Spin conditions in density-matrix bounds: BC⁺, (6e, 8o)

The bond length is set to 1.52 Å. H is the Coulomb Hamiltonian of 6 electrons in the 8 natural orbitals of a CASSCF/cc-pVDZ solution, averaged equally over ³A₂ and ¹A₂, with 2 inner orbitals (2 a₁) kept full. This finite model is defined by its integrals in double precision, and its lower bounds say nothing about the continuum.

Orbitals (C2v labels; main atomic weights):
1 (a₁): σ; C 2s 49%, B 2s 25%
2 (a₁): nonbonding σ; B 2s 36%, C 2p 28%, C 2s 26%
3 (b₁), 4 (b₂): π; C 2p 69%, B 2p 30%
5 (a₁): mixed σ; C 2p 35%, B 2p 35%
6 (b₁), 7 (b₂): π*; B 2p 67%, C 2p 30%
8 (a₁): σ*; B 2p 37%, C 2p 25%, C 2s 17%

The determinant Φ with occupations |22110000⟩ and unpaired spins up lies at −61.8913 hartree. E is H's lowest triplet eigenvalue, in millihartree (mEh) from there, and −E will be called the correlation energy. How much does each way of imposing the spin tighten the lower bound, and can the bounds order the triplet and the singlet of this H?

Energy bounds are rounded outwards (lower ones down, upper ones up). The gaps and percentages that follow come from the printed numbers.

⟨H⟩ is linear in the one- and two-electron density matrices (the moments), so its minimum under conditions that every state obeys is a lower bound, here certified in interval arithmetic. The minimizing moments are called the optimum. With annihilators a, occupations n = a†a and their total N, ⟨B†B⟩ ≥ 0 for any linear combination B of monomials aa (D), a†a† (Q) or a†a (G). For aaa (T1) or a†aa (T2), the three-electron terms cancel in ⟨B†B + BB†⟩ ≥ 0. T2′ is ⟨B†B + CC†⟩ ≥ 0, where C is of type a†aa and B adds single annihilators to it.

Full CI (384 ³A₂ functions) gives a state Ψ with the leading weights |22110000⟩ 0.746, |20112000⟩ 0.121, |21111000⟩ 0.042, |21011100⟩ 0.021, |21101010⟩ 0.021, |11210100⟩ 0.0049 and occupations 1.967, 1.623, 0.970, 0.970, 0.351, 0.050, 0.050, 0.019. Another triplet lies only about 53 mEh higher, so an optimum may resemble a mixture of states more than Ψ. Ψ proves E ≤ −169.40 and is numerically exact, so a lower bound's gap to that is its own slack. The lowest singlet (¹A₁, led by |22020000⟩ 0.386, |22200000⟩ 0.386) is at most −129.06, the lowest quintet (⁵A₂, led by |21111000⟩ 0.945, |21001110⟩ 0.0092) is at most −160.0 and the lowest septet (⁷B₁, led by |11111010⟩ 0.962, |11011110⟩ 0.030) is at most 283.0.

With only ⟨X(N − 6)⟩ = 0, for X = 1 or a†a, every spin is admitted. ⟨X(S_z − 1)⟩ = 0 admits every S ≥ 1. ⟨S²⟩ = 2 on spin-averaged moments admits mixtures, such as 2/3 singlet and 1/3 quintet (2/3×0 + 1/3×6 = 2). Those trial states give 2/3×(−129.06) + 1/3×(−160.0) ≈ −139.4, which is above E, so this mixture does no harm. One can also fix ⟨S²⟩ together with any S_z of the triplet. In the top component, S_z = 1, which is Ψ's and has 4 ↑ and 2 ↓ electrons, ⟨S₋S₊⟩ = 2 − 1×2 = 0, so ⟨XS₊⟩ = 0 as well.

Lower bounds on E, with gaps over the correlation energy (– was not run):
imposed | moments | DQG | DQG+T1 | DQG+T1+T2′ | seconds | ⟨S²⟩ at DQG
no spin | 352 | −224.5 (33%) | −210.9 (24%) | −178.37 (5.3%) | 0.1/0.3/1.9 | 2.57
S², averaged | 352 | −222.8 (32%) | −210.2 (24%) | −176.91 (4.4%) | 0.1/0.3/2.0 | 2.00
S_z = 1 alone | 876 | −202.1 (19%) | −192.0 (13%) | – | 1.0/1.8 | 3.29
S², S_z = 0 | 876 | −220.7 (30%) | −207.2 (22%) | – | 0.7/1.6 | 2.00
S², S_z = 1, S₊ | 876 | −196.3 (16%) | −187.97 (11%) | −171.48 (1.2%) | 0.9/1.6/11 | 2.00

The top component closes 50% of the averaged DQG gap.

With S_z = 1 alone, the DQG optimum breaks ⟨XS₊⟩ = 0 for X = a†₄↓a₄↑.
term of XS₊ | Ψ | that optimum
a†₁↑a†₄↓a₄↑a₁↓ | 0.000 | 0.000
a†₂↑a†₄↓a₄↑a₂↓ | −0.009 | 0.065
a†₃↑a†₄↓a₄↑a₃↓ | 0.011 | 0.114
n₄↓ − n₄↑n₄↓ | 0.012 | 0.120
a†₄↓a†₅↑a₅↓a₄↑ | −0.012 | 0.083
a†₄↓a†₆↑a₆↓a₄↑ | −0.001 | 0.002
a†₄↓a†₇↑a₇↓a₄↑ | 0.000 | −0.004
a†₄↓a†₈↑a₈↓a₄↑ | −0.001 | 0.000
sum | 0.000 | 0.380

Even in the top component, the DQG optimum violates T1, for example on orbitals 1 [σ], 4 [π] and 7 [π*]. For B = a₇↑a₄↑a₁↓ (braces are anticommutators), {B†, B} = n₁↓n₄↑n₇↑ + (1−n₁↓)(1−n₄↑)(1−n₇↑) = 1 − n₁↓ − n₄↑ − n₇↑ + n₁↓n₄↑ + n₁↓n₇↑ + n₄↑n₇↑ has the mean 0.006 in Ψ, but −0.009 in that optimum. Alone, this inequality gains next to nothing.

There too, the DQG optimum violates T2, for example on orbitals 1 [σ], 2 [nonbonding σ] and 5 [mixed σ]. For B = a†₁↓a₅↑a₂↑, {B†, B} = (1−n₁↓)n₂↑n₅↑ + n₁↓(1−n₂↑)(1−n₅↑) = n₁↓ − n₁↓n₂↑ − n₁↓n₅↑ + n₂↑n₅↑ has the mean 0.011 in Ψ, but −0.010 in that optimum. Alone, this inequality gives E ≥ −196.1, closing 0.7% of the gap.

With averaged moments, the DQG optimum violates T1, for example on orbitals 2 [nonbonding σ] and 5 [mixed σ]. For B = a₅↓a₅↑a₂↑, {B†, B} = n₂↑n₅↑n₅↓ + (1−n₂↑)(1−n₅↑)(1−n₅↓) = 1 − n₂↑ − n₅↑ − n₅↓ + n₂↑n₅↑ + n₂↑n₅↓ + n₅↑n₅↓ has the mean 0.016 in the averaged Ψ, but −0.025 in that optimum.

The singlet is bounded with averaged moments and ⟨S²⟩ = 0. With the top component's bounds and the two trial energies, that encloses its height above the triplet.
conditions | singlet ≥ | at least | at most
DQG | −183.1 | −183.1 − (−169.40) = −13.70 | −129.06 − (−196.3) = 67.24
DQG+T1 | −170.3 | −170.3 − (−169.40) = −0.90 | −129.06 − (−187.97) = 58.91
DQG+T1+T2′ | −138.37 | −138.37 − (−169.40) = 31.03 | −129.06 − (−171.48) = 42.42
DQG+T1+T2′ proves that the triplet is the lower of the two in these orbitals, and the last rung pins the splitting to a width of 11.39, or 28% of the trial energies' difference.